Inner projections for two anyons with statistics parameter 1/5 in a trap, with van der Waals repulsion

Two anyons in a plane gain the phase exp(iπα), α = 1/5, on exchange, and their wavefunction vanishes at contact. They have H = ½(p₁² + p₂² + r₁² + r₂²) + V in oscillator units, with V = 50/r⁶ at distance r. E is the lowest level with relative angular momentum α and an unexcited centre of mass.

Bounds are rounded outwards (lower ones down, upper ones up). Gaps come from the printed numbers.

Write the state as f(r) times the free r^(1/5) exp(−r²/4). On f, H = 11/5 + K + V, and means ⟨…⟩ have the weight r^(7/5) exp(−r²/2). Here Krᵏ = k rᵏ − k(k + 2/5) rᵏ⁻², so Kr = −(7/5)/r + r and Kr² = −24/5 + 2r². Its levels are 0, 2, 4, … ⟨Krᵏ⟩ = 0 and ⟨r⟩ = μ = √2 Γ(17/10)/Γ(6/5) ≈ 1.399535 give ⟨r⁻¹⟩ = (5/7)μ, ⟨r²⟩ = 12/5, ⟨r³⟩ = (17/5)μ, ⟨r⁴⟩ = 264/25, ⟨r⁵⟩ = (459/25)μ, ⟨r⁶⟩ = 8448/125, ⟨r⁷⟩ = (16983/125)μ, ⟨r⁸⟩ = 354816/625, ⟨r⁹⟩ = (798201/625)μ and ⟨r¹⁰⟩ = 18450432/3125.

Schwarz's inequality gives V ≥ |g⟩⟨g|/⟨g²/V⟩ for any g. Choosing g = (K − ε)f makes this weaker repulsion solvable: it lifts as many of K's levels above ε as the quadratic form G = ⟨fg⟩ + ⟨g²/V⟩ has negative directions. Try f = 1, with Kf = 0 and 1/V = r⁶/50:
⟨r⁶f²⟩ = ⟨r⁶⟩ = 8448/125.
So G = (4224/3125)ε² − ε, negative from 0 to 0.740. Hence E − 11/5 ≥ 0.739.

At ε = 1.68, one level must be lifted:
f = 1 + 0.73r − 5.8r²
g = −1.022/r + 26.16 − 0.4964r − 1.856r²
⟨fg⟩ ≈ ⟨−1.022/r + 25.414 + 24.528r − 153.95r² + 1.5242r³ + 10.765r⁴⟩ ≈ −189.8
⟨g²/V⟩ ≈ ⟨0.02089r⁴ − 1.0694r⁵ + 13.707r⁶ − 0.44356r⁷ − 1.9372r⁸ + 0.036853r⁹ + 0.068895r¹⁰⟩ ≈ 187.7.
G ≈ −2.1 < 0, so E − 11/5 ≥ 1.68. Bazley's projection on 1, 2, 4, 8 and 16 of K's eigenfunctions gives 0.739, 1.686, 1.733, 1.808 and 1.8543.

Building f from the first n of 1, r, r², …, with Rayleigh–Ritz in r², r³, r⁴, …, encloses E − 11/5. Gaps are relative to V's shift of this level, about 1.86.
n | lower | upper | gap | time
2 | 1.26 | 2.07 | 44% | 9 ms
3 | 1.68 | 2.04 | 19% | 10 ms
4 | 1.81 | 1.92 | 5.9% | 10 ms
6 | 1.826 | 1.882 | 3.0% | 20 ms
8 | 1.851 | 1.863 | 0.65% | 30 ms
12 | 1.8557 | 1.8579 | 0.12% | 60 ms
16 | 1.85643 | 1.85703 | 0.032% | 0.12 s
24 | 1.856719 | 1.856739 | 0.0011% | 0.24 s
So 4.056719 ≤ E ≤ 4.056739.